Casimir inequalities for a spin-(½, ½, 1) Heisenberg strip with three sites, three triangles and three squares per cell

Each cell n ∈ ℤ has spins aₙ, bₙ and cₙ of lengths ½, ½ and 1 (ħ = 1), and

H = Σₙ [aₙ·bₙ + aₙ·cₙ + bₙ·cₙ + aₙ·bₙ₊₁ + bₙ·aₙ₊₁ + bₙ·cₙ₊₁ + cₙ·aₙ₊₁].

Bound the ground-state energy per cell, e, in exact rationals by adding angular momenta.

Bounds and percentage ranges are rounded outwards (lower ends down, upper ends up), but a fraction's decimal after ≈ is rounded to the nearest. The gap and percentages come from the printed bounds.

Averaged over n, let x = ⟨aₙ·bₙ⟩, y = ⟨aₙ·cₙ + bₙ·cₙ⟩/2, z = ⟨aₙ·bₙ₊₁⟩, u = ⟨bₙ·aₙ₊₁⟩ and v = ⟨bₙ·cₙ₊₁ + cₙ·aₙ₊₁⟩/2, so that e = x + 2y + z + u + 2v. A block here is two groups of spins, with one coupling inside each and one between them. The pairs in a group of total length A add up to [A(A + 1) − Σs(s + 1)]/2, and groups of lengths A ≥ B have a scalar product in [−B(A + 1), AB]. A block's lowest level, averaged over its images under the lattice's symmetries, is a linear inequality on the means, and a linear program combines these.

Single bonds give x ≥ −3/4, y ≥ −1, z ≥ −3/4, u ≥ −3/4 and v ≥ −1, so e ≥ −3/4 − 2 − 3/4 − 3/4 − 2 = −25/4 = −6.25.

Blocks of three spins:
- With a₁ + b₁ of length 0 or 1, c₁·(a₁ + b₁) + 2 a₁·b₁ is at least 0 − 3/2 = −3/2 or −2 + 1/2 = −3/2, so x + y ≥ −3/4 (the last optimum had −7/4).
- With b₁ + a₂ of length 0 or 1, c₁·(b₁ + a₂) + 2 b₁·a₂ is at least 0 − 3/2 = −3/2 or −2 + 1/2 = −3/2, so y + 2u + v ≥ −3/2 (was −7/2).
- a₂·(c₁ + c₂) ≥ −½×(2 + 1), so y + v ≥ −3/2 (was −2).
- a₂·(c₁ + b₃) ≥ −½×(3/2 + 1), so z + v ≥ −5/4 (was −7/4).
Then e = (x + y) + (1/2)(y + 2u + v) + (1/2)(y + v) + (z + v) ≥ −3/4 − 3/4 − 3/4 − 5/4 = −7/2 = −3.5. An optimal point is x = 0, y = −3/4, z = −1/2, u = 0, v = −3/4.

Blocks of four spins:
- With b₁ + a₂ of length 0 or 1, (b₁ + a₂)·(c₁ + c₂) + 3 b₁·a₂ is at least 0 − 9/4 = −9/4 or −3 + 3/4 = −9/4, so 2y + 3u + 2v ≥ −9/4 (was −3).
Then e = (x + y) + (1/3)(2y + 3u + 2v) + (1/3)(y + v) + (z + v) ≥ −3/4 − 3/4 − 1/2 − 5/4 = −13/4 = −3.25. An optimal point is x = −1/4, y = −1/2, z = −1/4, u = 1/4, v = −1. Such blocks of five or six gain nothing in x, y, z, u and v alone.

Bring in the uncoupled p = ⟨aₙ·aₙ₊₁ + bₙ·bₙ₊₁⟩/2, which must cancel in the end:
- With a₂ + b₂ of length 0 or 1, (a₂ + b₂)·(a₁ + c₂ + b₃) + 3 a₂·b₂ is at least 0 − 9/4 = −9/4 or −3 + 3/4 = −9/4, so 3x + 2y + 2z + 2p ≥ −9/4.
- (a₁ + b₁ + c₁ + a₂)² ≥ 3/4 (spin ½ or more) puts its six pairs' sum at or above (3/4 − 3×3/4 − 2)/2, so x + 2y + u + v + p ≥ −7/4.
- With a₁ + b₁ of length 0 or 1, −2 a₂·(a₁ + b₁) + a₁·b₁ is at least 0 − 3/4 = −3/4 or −1 + 1/4 = −3/4, so x − 2u − 2p ≥ −3/4.
- a₂·(c₁ + c₂ + b₃) ≥ −½×(5/2 + 1), so y + z + v ≥ −7/4.
Then e = (1/10)(3x + 2y + 2z + 2p) + (2/5)(x + 2y + u + v + p) + (3/10)(x − 2u − 2p) + (1/5)(y + z + v) + (2/5)(2y + 3u + 2v) + (3/5)(z + v) ≥ −9/40 − 7/10 − 9/40 − 7/20 − 9/10 − 3/4 = −63/20 = −3.15. An optimal point is x = −13/60, y = −1/2, z = −9/20, u = 7/60, v = −4/5, p = 3/20.

Bring in the uncoupled q = ⟨aₙ·cₙ₊₁ + cₙ·bₙ₊₁⟩/2, r = ⟨cₙ·cₙ₊₁⟩ and t = ⟨aₙ·cₙ₊₂ + cₙ·bₙ₊₂⟩/2, which must cancel in the end:
- With c₁ + b₂ + c₂ + b₃ of length 0, 1, 2 or 3, 6 a₂·(c₁ + b₂ + c₂ + b₃) + c₁·b₂ + c₁·c₂ + c₁·b₃ + b₂·c₂ + b₂·b₃ + c₂·b₃ is at least 0 − 11/4 = −11/4, −6 − 7/4 = −31/4, −9 + 1/4 = −35/4 or −12 + 13/4 = −35/4, so 6x + 7y + 6z + 6v + p + 2q + r + t ≥ −35/4.
- With b₁ + c₁ + a₂ of length 0, 1 or 2, −2 b₂·(b₁ + c₁ + a₂) + b₁·c₁ + b₁·a₂ + c₁·a₂ is at least 0 − 7/4 = −7/4, −1 − 3/4 = −7/4 or −2 + 5/4 = −3/4, so −2x + y + u + v − 2p − 2q ≥ −7/4.
- With b₁ + c₁ + b₂ + c₂ of length 0, 1, 2 or 3, 4 a₂·(b₁ + c₁ + b₂ + c₂) + b₁·c₁ + b₁·b₂ + b₁·c₂ + c₁·b₂ + c₁·c₂ + b₂·c₂ is at least 0 − 11/4 = −11/4, −4 − 7/4 = −23/4, −6 + 1/4 = −23/4 or −8 + 13/4 = −19/4, so 4x + 6y + 4u + 5v + p + q + r ≥ −23/4.
- With c₁ + b₂ + b₃ of length 0, 1 or 2, 4 a₂·(c₁ + b₂ + b₃) + c₁·b₂ + c₁·b₃ + b₂·b₃ is at least 0 − 7/4 = −7/4, −4 − 3/4 = −19/4 or −6 + 5/4 = −19/4, so 4x + 4z + 4v + p + q + t ≥ −19/4.
- With b₂ + c₂ + b₃ of length 0, 1 or 2, −2 c₁·(b₂ + c₂ + b₃) + b₂·c₂ + b₂·b₃ + c₂·b₃ is at least 0 − 7/4 = −7/4, −2 − 3/4 = −11/4 or −4 + 5/4 = −11/4, so y + p − q − 2r − 2t ≥ −11/4.
- With b₂ + c₂ of length ½ or 3/2, −3 c₁·(b₂ + c₂) + 2 b₂·c₂ is at least −3/2 − 2 = −7/2 or −9/2 + 1 = −7/2, so 2y − 3q − 3r ≥ −7/2.
- With c₁ + b₃ of length ½ or 3/2, 3 a₂·(c₁ + b₃) + c₁·b₃ is at least −9/4 − 1 = −13/4 or −15/4 + 1/2 = −13/4, so 3z + 3v + t ≥ −13/4.
- With c₁ + b₂ of length ½ or 3/2, −3 b₃·(c₁ + b₂) + c₁·b₂ is at least −3/4 − 1 = −7/4 or −9/4 + 1/2 = −7/4, so −3p + q − 3t ≥ −7/4.
Then e = (605/5733)(6x + 7y + 6z + 6v + p + 2q + r + t) + (10/91)(−2x + y + u + v − 2p − 2q) + (81/637)(4x + 6y + 4u + 5v + p + q + r) + (149/7644)(4x + 4z + 4v + p + q + t) + (81/637)(2y + 3u + 2v) + (361/5733)(y + p − q − 2r − 2t) + (68/1911)(2y − 3q − 3r) + (184/1911)(3z + 3v + t) + (81/2548)(−3p + q − 3t) ≥ −3025/3276 − 5/26 − 1863/2548 − 2831/30576 − 729/2548 − 3971/22932 − 34/273 − 46/147 − 81/1456 = −22105/7644 ≈ −2.8918.

All two-group blocks of up to six among nine consecutive spins (ordered a₁, b₁, c₁, a₂, …), with 17 unknowns, give e ≥ −2.8513 from 17 inequalities, a separate certificate that is not printed. The uncoupled p, q, r and t were picked with hindsight, by trying subsets of the means in this program's certificate.

From above, take products of blocks in which two groups at full length are coupled to their least total spin. The projection theorem gives the moments, and a bond between blocks has their product. Periods of 1, 2 and 3 cells were searched.
- Single spins, repeated every cell: point a₁, b₁ up and c₁ down. Then x = 1/4, y = −1/2, z = 1/4, u = 1/4 and v = −1/2, so e ≤ −5/4 = −1.25.
- Pairs, repeated every cell: couple c₁ with b₁ to total spin ½, pointing down, so that ⟨b₁·c₁⟩ = −1, ⟨cᶻ₁⟩ = −2/3 and ⟨bᶻ₁⟩ = 1/6; point a₁ up. Then x = 1/12, y = (−1 − 1/3)/2 = −2/3, z = 1/12, u = 1/12 and v = (−1/3 − 1/9)/2 = −2/9, so e ≤ −55/36 ≈ −1.5278.
- Up to four spins, repeated every cell: couple b₁ + a₃ (spin 1) with c₂ to a singlet, so that, for example, ⟨b₁·c₂⟩ = −1. Then x = 0, y = 0, z = 0, u = 0 and v = −1, so e ≤ −2.

Numerically, weighted clusters of 11 spins certify e ≥ −2.641 (1 s for the best cluster tried), and a matrix-product state of bond dimension 32 certifies e ≤ −2.533 (1 s). The gap between the rational bounds −2.8513 (from all two-group blocks) and −2 is 0.851, about 34% of |e| ≈ 2.533. By the numerical bounds, the rational lower bound's own error is 24 to 38% of that gap.

The matrix-product state has x = −0.090, y = −0.394, z = −0.217, u = 0.145, v = −0.792, p = 0.131, q = 0.106, r = 0.515 and t = 0.251 (uncertified). Its excess over −22105/7644, which includes its own error, is the sum of each inequality's slack times its multiplier:

inequality | slack | multiplier | product
6x + 7y + 6z + 6v + p + 2q + r + t ≥ −35/4 | 0.507 | 605/5733 | 0.054
−2x + y + u + v − 2p − 2q ≥ −7/4 | 0.415 | 10/91 | 0.046
4x + 6y + 4u + 5v + p + q + r ≥ −23/4 | 0.398 | 81/637 | 0.051
4x + 4z + 4v + p + q + t ≥ −19/4 | 0.842 | 149/7644 | 0.016
2y + 3u + 2v ≥ −9/4 | 0.313 | 81/637 | 0.040
y + p − q − 2r − 2t ≥ −11/4 | 0.849 | 361/5733 | 0.053
2y − 3q − 3r ≥ −7/2 | 0.849 | 68/1911 | 0.030
3z + 3v + t ≥ −13/4 | 0.474 | 184/1911 | 0.046
−3p + q − 3t ≥ −7/4 | 0.710 | 81/2548 | 0.023

These products, from the rounded means, add up to 0.359.

With coupling J on the v bonds, e = x + 2y + z + u + 2Jv. Keep to coupled pairs. Other blocks then matter too:
- a₁·(c₁ + b₂) ≥ −½×(3/2 + 1), so y + z ≥ −5/4.
- b₂·(a₁ + a₃) ≥ −½×(1 + 1), so z + u ≥ −1.
- b₂·(a₁ + c₂ + a₃) ≥ −½×(2 + 1), so y + z + u ≥ −3/2.

J | optimal x, y, z, u, v | e ≥
0 to 1/3 | −1/4, −1/2, −3/4, −1/4, −1/4 | −9/4 − (1/2)J
1/3 to 5/6 | −1/4, −1/2, −3/4, −1/12, −1/2 | −25/12 − J
5/6 to 4 | −1/4, −1/2, −1/4, 1/4, −1 | −5/4 − 2J